Coupled CH₃ and CD₃ tops in isobutyryl chloride

In isobutyryl chloride (SMILES CC(C)C(=O)Cl), with the dihedral O–C–C–H near 130°, top 1 is a CH₃ on C and top 2 a CD₃ on C, with top 2 nearer to the Cl atom. Let φᵢ be top i's angle from the potential's minimum, right-handed about the bond that points out to it. With pᵢ = −i∂/∂φᵢ, yᵢ = 1 − cos 3φᵢ and sᵢ = sin 3φᵢ, the model on the torus is, in cm⁻¹,

H = 5.38p₁² + 2.7p₂² − 0.04p₁p₂ + 559y₁ + 545y₂ + 67y₁y₂ − 82s₁s₂.

The potential was fitted to MP2/def2-TZVP energies of relaxed structures (rms error 10 cm⁻¹), and the kinetic terms come from the moments of inertia; the rounded numbers define H. Each pᵢ is conserved modulo 3. Let E(σ₁,σ₂) be the lowest level with pᵢ ≡ σᵢ, and bound E(0,0), E(1,0), E(0,1), E(1,1) and E(1,−1) well enough to order them. All claims are about this model, not about experiment.

Bounds, including derived ones and the separated tops' levels, are rounded outwards (lower ones down, upper ones up), unless marked ≈. The percentage comes from the printed numbers.

First separate the tops, using −0.04p₁p₂ ≥ −0.02(p₁² + p₂²), 67y₁y₂ ≥ 0 and −82s₁s₂ ≥ −41(s₁² + s₂²). Then H ≥ h₁ + h₂, with h₁ = 5.36p₁² + 559y₁ − 41s₁² and h₂ = 2.68p₂² + 545y₂ − 41s₂². Plane waves with a bounded tail give their two lowest levels from below: h₁ has 105.583 and 312.867 for σ = 0, and 105.583 and 312.866 for σ = ±1; h₂ has 73.937 and 220.052 for σ = 0, and 73.937 and 220.052 for σ = ±1. The sum of the two tops' lowest levels bounds a sector's lowest level. The smaller sum with one top excited, β, bounds its next level.

In every sector the separable bound is 179.52, and β = 325.635.

Against the upper bound E(0,0) ≤ 193.183703 found below, this is 13.7 too low (7.1% of E(0,0), in 400 ms), whereas the product state closest to the last Ritz vector below gives E(0,0) ≤ 193.57, 0.39 higher. Switching on one coupling at a time (uncertified), −0.04p₁p₂ moves the level by −0.00063 and leaves a slack of 0.50; 67y₁y₂ moves the level by 0.52 and leaves a slack of 0.52; −82s₁s₂ moves the level by −0.42 and leaves a slack of 13.

In waves with pᵢ = σᵢ + 3kᵢ, the diagonal is the kinetic energy plus 1171, and the elements for a step in (p₁, p₂) are −313 for ±(3, 0), −306 for ±(0, 3), 37.25 for ±(3, 3) and −3.75 for ±(3, −3). Keep |kᵢ| ≤ M. The Ritz vector's mean and variance, evaluated exactly, go into Temple's inequality with β. In the table it first beats the separable bound at M = 4, where it is 193.544 − 358.97/(325.635 − 193.544) ≈ 190.83 for E(0,0). Differences between sectors are taken before the levels' bounds are rounded.

M | E(0,0) | E(1,0) − E(0,0) | E(0,1) − E(0,0) | E(1,1) − E(1,−1) | time
1 | no bound | no bound | no bound | no bound | 8 ms
2 | [49, 225] | [−183, 177] | [−179, 177] | [−190, 190] | 20 ms
3 | [172, 198] | [−27, 25] | [−26, 26] | [−29, 29] | 30 ms
4 | [190.8, 193.6] | [−3.0, 2.8] | [−3.2, 2.9] | [−3.6, 3.6] | 70 ms
5 | [193.01, 193.21] | [−0.21, 0.20] | [−0.26, 0.21] | [−0.29, 0.29] | 80 ms
6 | [193.1758, 193.1845] | [−0.009, 0.009] | [−0.014, 0.010] | [−0.015, 0.015] | 100 ms
7 | [193.18347, 193.18372] | [−0.00025, 0.00026] | [−0.00044, 0.00027] | [−0.00046, 0.00046] | 200 ms
8 | [193.183698, 193.183704] | [0.50×10⁻⁵, 1.46×10⁻⁵] | [−10×10⁻⁶, 6×10⁻⁶] | [−10×10⁻⁶, 10×10⁻⁶] | 300 ms
9 | [193.183702, 193.183703] | [9.79×10⁻⁶, 9.92×10⁻⁶] | [−1.4×10⁻⁷, 0.7×10⁻⁷] | [−1.5×10⁻⁷, 1.5×10⁻⁷] | 300 ms
10 | [193.183702, 193.183703] | [9.8531×10⁻⁶, 9.8543×10⁻⁶] | [2.6×10⁻⁹, 4.7×10⁻⁹] | [−1.5×10⁻⁹, 1.5×10⁻⁹] | 400 ms
11 | [193.183702, 193.183703] | [9.8537×10⁻⁶, 9.8538×10⁻⁶] | [4.031×10⁻⁹, 4.046×10⁻⁹] | [−1.1×10⁻¹¹, 1.1×10⁻¹¹] | 400 ms
12 | [193.183702, 193.183703] | [9.8537×10⁻⁶, 9.8538×10⁻⁶] | [4.0416×10⁻⁹, 4.0418×10⁻⁹] | [−6×10⁻¹⁴, 6×10⁻¹⁴] | 700 ms
13 | [193.183702, 193.183703] | [9.8537×10⁻⁶, 9.8538×10⁻⁶] | [4.0416×10⁻⁹, 4.0417×10⁻⁹] | [−4.3×10⁻¹⁶, 0.3×10⁻¹⁶] | 800 ms

The sign of E(1,0) − E(0,0) is fixed at M = 8, the sign of E(0,1) − E(0,0) is fixed at M = 10 and the sign of E(1,1) − E(1,−1) stays open. The splitting E(1,0) − E(0,0) is 295.40 to 295.41 kHz. For independent tops the splittings would add; here the mean of E(1,±1) departs from that by an amount in [2.7×10⁻¹⁶, 8.6×10⁻¹⁶].

Gaps and ratios use the printed bounds unless stated. Intermediate decimals and uncertified values are each rounded from full precision. The conclusions use the row M = 13.